Building Bazley's bound for ¹A′, ³A′ and ³A″ in HeH₃³⁺ (cis chain, R = 1.5 bohr)

Two electrons move in the continuum around fixed nuclei: He, H(1), H(2) and H(3) form a chain with bonds R, bond angles of 120° and a dihedral angle of 0°, where R = 1.5. In atomic units Ĥ = h₁ + h₂ + 1/r₁₂, with h = −∇²/2 − 2/r_He − 1/r_H(1) − 1/r_H(2) − 1/r_H(3). Energies omit the nuclear repulsion, 2·1/1.5 + 2/1.5 + 1/2.598 + 2/2.598 + 2/3 ≈ 4.488. The point group is Cs, with He at (1.31, 0, 0), H(1) at (0.10, 0.89, 0), H(2) at (−1.27, 0.30, 0) and H(3) at (−1.45, −1.19, 0). In each of the sectors ¹A′ (totally symmetric), ³A′ and ³A″ (transforming like z), the levels are E₀ ≤ E₁ ≤ …, with each multiplet counted once. Which configurations carry the lower bound on E₀?

Bounds are rounded outwards (lower ones down, upper ones up). Gaps and percentages come from the printed numbers.

The states of h below −0.749 are counted by the eigenvalues above 1 of its Birman–Schwinger kernel. Expanding that in 1540 Sturmians, with a bound on the rest, shows that eigenvalue number 22 is at most 0.979, so there are only 21: 15×a′ + 6×a″. Gaussian orbitals |i⟩ approximate those, and 3×a″ + 7×a′ more, marked °, allow for correlation. Bounds on their residuals prove h ≥ Σ eᵢ|i⟩⟨i| − 0.749(1 − P), where P projects on all 31. These are the main ones used below, with their radius about the centre of charge, their mean inverse distance from each kind of centre (which shows where they sit) and their e:

orbital | √⟨r²⟩ | ⟨1/r_He⟩ | ⟨1/r_H(1)⟩ | ⟨1/r_H(2)⟩ | ⟨1/r_H(3)⟩ | e
1a′ | 1.41 | 1.84 | 0.81 | 0.45 | 0.36 | −3.469
2a′ | 1.54 | 0.69 | 0.84 | 1.04 | 0.65 | −2.637
3a′ | 1.84 | 0.56 | 0.90 | 0.62 | 0.78 | −2.102
1a″ | 2.00 | 0.57 | 0.59 | 0.48 | 0.40 | −1.730
4a′ | 2.1 | 0.60 | 0.56 | 0.73 | 0.50 | −1.627
6a′ | 2.8 | 0.56 | 0.43 | 0.35 | 0.35 | −1.390
2a″ | 2.6 | 0.46 | 0.42 | 0.47 | 0.43 | −1.266
7a′ | 3.2 | 0.42 | 0.41 | 0.45 | 0.36 | −1.185
4a″ | 4.0 | 0.32 | 0.34 | 0.30 | 0.26 | −0.934
14a′ | 4.4 | 0.30 | 0.28 | 0.27 | 0.28 | −0.776
15a′ | 4.4 | 0.29 | 0.28 | 0.28 | 0.29 | −0.770
7a″° | 2.8 | 0.59 | 0.48 | 0.52 | 0.44 | −0.687
9a″° | 3.1 | 0.64 | 0.53 | 0.44 | 0.35 | −0.400
22a′° | 3.1 | 1.28 | 0.53 | 0.38 | 0.36 | −0.193

Without repulsion a configuration has its bare energy, the sum of its e. A state with an electron outside P is only known to lie above −3.469 − 0.749 = −4.218, a ceiling on every bound from these orbitals. Bazley's projection restores part of the repulsion: by Cauchy–Schwarz, 1/r₁₂ is at least the operator that is (Q r₁₂ Q)⁻¹ on a set Q of configurations and 0 elsewhere, so that replacement lowers every level. A bound is set either by an eigenvalue of the matrix inside Q or by something left outside. Q starts from the lowest configuration. Each later step adds the lowest one outside if that holds the bound down, and otherwise the one that gains most at that step. The first few give a certificate: with their bare energies D on a diagonal and a rounded matrix M ≥ Q r₁₂ Q, completing squares in D + M⁻¹ − x leaves as many negative ones as there are eigenvalues below x. That is done with the exact M⁻¹ and shown rounded, without terms under 0.0005, and rounding M and x can leave it a little below the table's row for the same configurations. The conclusions use each table's last row, and not these short certificates.

¹A′ has 22·23/2 (a′⊗a′) + 9·10/2 (a″⊗a″) = 298 configurations. From above, 256 correlated Gaussians give −5.9703, which leaves 0.9677 to recover from bare (1a′)².

added to Q | its bare energy | bound set by | E₀ ≥ | recovered
(1a′)² | −3.469 − 3.469 = −6.938 | 1a′ 2a′ | −6.106 | 86.0%
1a′ 2a′ | −3.469 − 2.637 = −6.106 | Q's matrix | −6.102 | 86.4%
1a′ 6a′ | −3.469 − 1.390 = −4.859 | Q's matrix | −6.088 | 87.8%
1a′ 22a′° | −3.469 − 0.193 = −3.662 | Q's matrix | −6.080 | 88.7%
(2a′)² | −2.637 − 2.637 = −5.274 | Q's matrix | −6.074 | 89.3%
1a′ 14a′ | −3.469 − 0.776 = −4.245 | Q's matrix | −6.071 | 89.6%
1a′ 15a′ | −3.469 − 0.770 = −4.239 | Q's matrix | −6.068 | 89.9%
all 298 |  | Q's matrix | −6.021 | 94.8%

For the first three, with x = −6.09:

rows of M | rows of M⁻¹, to four decimals | diagonal of D + M⁻¹ − x
1.196  −0.331  −0.262 | 0.8960  0.1460  0.0888 | 0.0480
−0.331  1.999  0.053 | 0.1460  0.5243  0.0041 | 0.5083
−0.262  0.053  2.555 | 0.0888  0.0041  0.4004 | 1.6314

The quadratic form is about 1.631(v₃ + 0.054v₁ + 0.003v₂)² + 0.508(v₂ + 0.287v₁)² + 0.0013v₁². Outside Q nothing is below 1a′ 3a′ at −5.571, so E₀ ≥ −6.09, against the table's −6.088.

³A′ has 22·21/2 (a′⊗a′) + 9·8/2 (a″⊗a″) = 267 configurations. From above, 256 correlated Gaussians give −5.6348, which leaves 0.4712 to recover from bare 1a′ 2a′.

added to Q | its bare energy | bound set by | E₀ ≥ | recovered
1a′ 2a′ | −3.469 − 2.637 = −6.106 | Q's matrix | −5.678 | 90.8%
1a′ 4a′ | −3.469 − 1.627 = −5.096 | Q's matrix | −5.673 | 91.9%
2a′ 4a′ | −2.637 − 1.627 = −4.264 | Q's matrix | −5.668 | 93.0%
2a′ 6a′ | −2.637 − 1.390 = −4.027 | Q's matrix | −5.666 | 93.4%
1a′ 7a′ | −3.469 − 1.185 = −4.654 | Q's matrix | −5.664 | 93.8%
2a′ 3a′ | −2.637 − 2.102 = −4.739 | Q's matrix | −5.662 | 94.2%
1a′ 3a′ | −3.469 − 2.102 = −5.571 | Q's matrix | −5.661 | 94.4%
all 267 |  | Q's matrix | −5.647 | 97.4%

For the first three, with x = −5.67:

rows of M | rows of M⁻¹, to four decimals | diagonal of D + M⁻¹ − x
2.34  −0.34  −0.30 | 0.4422  0.0583  0.0496 | 0.0062
−0.34  2.47  0.13 | 0.0583  0.4136  −0.0144 | 0.9876
−0.30  0.13  2.52 | 0.0496  −0.0144  0.4035 | 1.8095

The quadratic form is about 1.809(v₃ + 0.027v₁ − 0.008v₂)² + 0.988(v₂ + 0.059v₁)² + 0.0013v₁². Outside Q nothing is below 1a′ 3a′ at −5.571, so E₀ ≥ −5.67, against the table's −5.668.

³A″ has 22·9 (a′⊗a″) = 198 configurations. From above, 256 correlated Gaussians give −4.7116, which leaves 0.4874 to recover from bare 1a′ 1a″.

added to Q | its bare energy | bound set by | E₀ ≥ | recovered
1a′ 1a″ | −3.469 − 1.730 = −5.199 | Q's matrix | −4.754 | 91.3%
1a′ 4a″ | −3.469 − 0.934 = −4.403 | Q's matrix | −4.748 | 92.5%
1a′ 9a″° | −3.469 − 0.400 = −3.869 | Q's matrix | −4.744 | 93.4%
1a″ 6a′ | −1.730 − 1.390 = −3.120 | Q's matrix | −4.740 | 94.2%
2a′ 2a″ | −2.637 − 1.266 = −3.903 | Q's matrix | −4.738 | 94.6%
2a′ 7a″° | −2.637 − 0.687 = −3.324 | Q's matrix | −4.737 | 94.8%
1a″ 22a′° | −1.730 − 0.193 = −1.923 | Q's matrix | −4.736 | 95.0%
all 198 |  | Q's matrix | −4.724 | 97.5%

For the first three, with x = −4.746:

rows of M | rows of M⁻¹, to four decimals | diagonal of D + M⁻¹ − x
2.25  −0.45  −0.21 | 0.4632  0.0675  0.0565 | 0.0102
−0.45  3.86  −0.92 | 0.0675  0.2907  0.0999 | 0.6337
−0.21  −0.92  2.82 | 0.0565  0.0999  0.3914 | 1.2684

The quadratic form is about 1.268(v₃ + 0.045v₁ + 0.079v₂)² + 0.626(v₂ + 0.101v₁)² + 0.0013v₁². Outside Q nothing is below 1a′ 2a″ at −4.735, so E₀ ≥ −4.746, against the table's −4.744.

Taking out of the full Q every configuration with an orbital of one symmetry lowers the bounds by:

orbitals | ¹A′ | ³A′ | ³A″
a′ | 0.917 (to bare (1a′)²) | 0.459 (to bare 1a′ 2a′) | 0.475 (to bare 1a′ 1a″)
a″ | 0.008 | 0.001 | 0.475 (to bare 1a′ 1a″)

The full bounds took 18 s. In the vector that attains each (uncertified), the slack comes from the projected repulsion and from replacing h by e. Those two parts reach from the unrounded bound up to that vector's own true energy, and so need not add up to the gap to the Gaussians' upper bound. That gap is also given relative to the ionization energy (the ion's ground energy, from a separate trial function, less this level's upper bound: −3.464 + 5.970 = 2.506 for ¹A′, −3.464 + 5.634 = 2.170 for ³A′, −3.464 + 4.711 = 1.247 for ³A″).

sector | leading weights | true − projected repulsion | ⟨h₁ + h₂⟩ − bare | gap
¹A′ | (1a′)² 0.872, 1a′ 2a′ 0.109, 1a′ 6a′ 0.0057 | 0.8369 − 0.7866 = 0.0503 | 0.0109 | 0.0507 (2.0%)
³A′ | 1a′ 2a′ 0.976, 1a′ 3a′ 0.014, 1a′ 4a′ 0.0047 | 0.4423 − 0.4390 = 0.0033 | 0.0092 | 0.0122 (0.56%)
³A″ | 1a′ 1a″ 0.946, 1a′ 2a″ 0.036, 1a′ 4a″ 0.012 | 0.4465 − 0.4405 = 0.0060 | 0.0081 | 0.0124 (0.99%)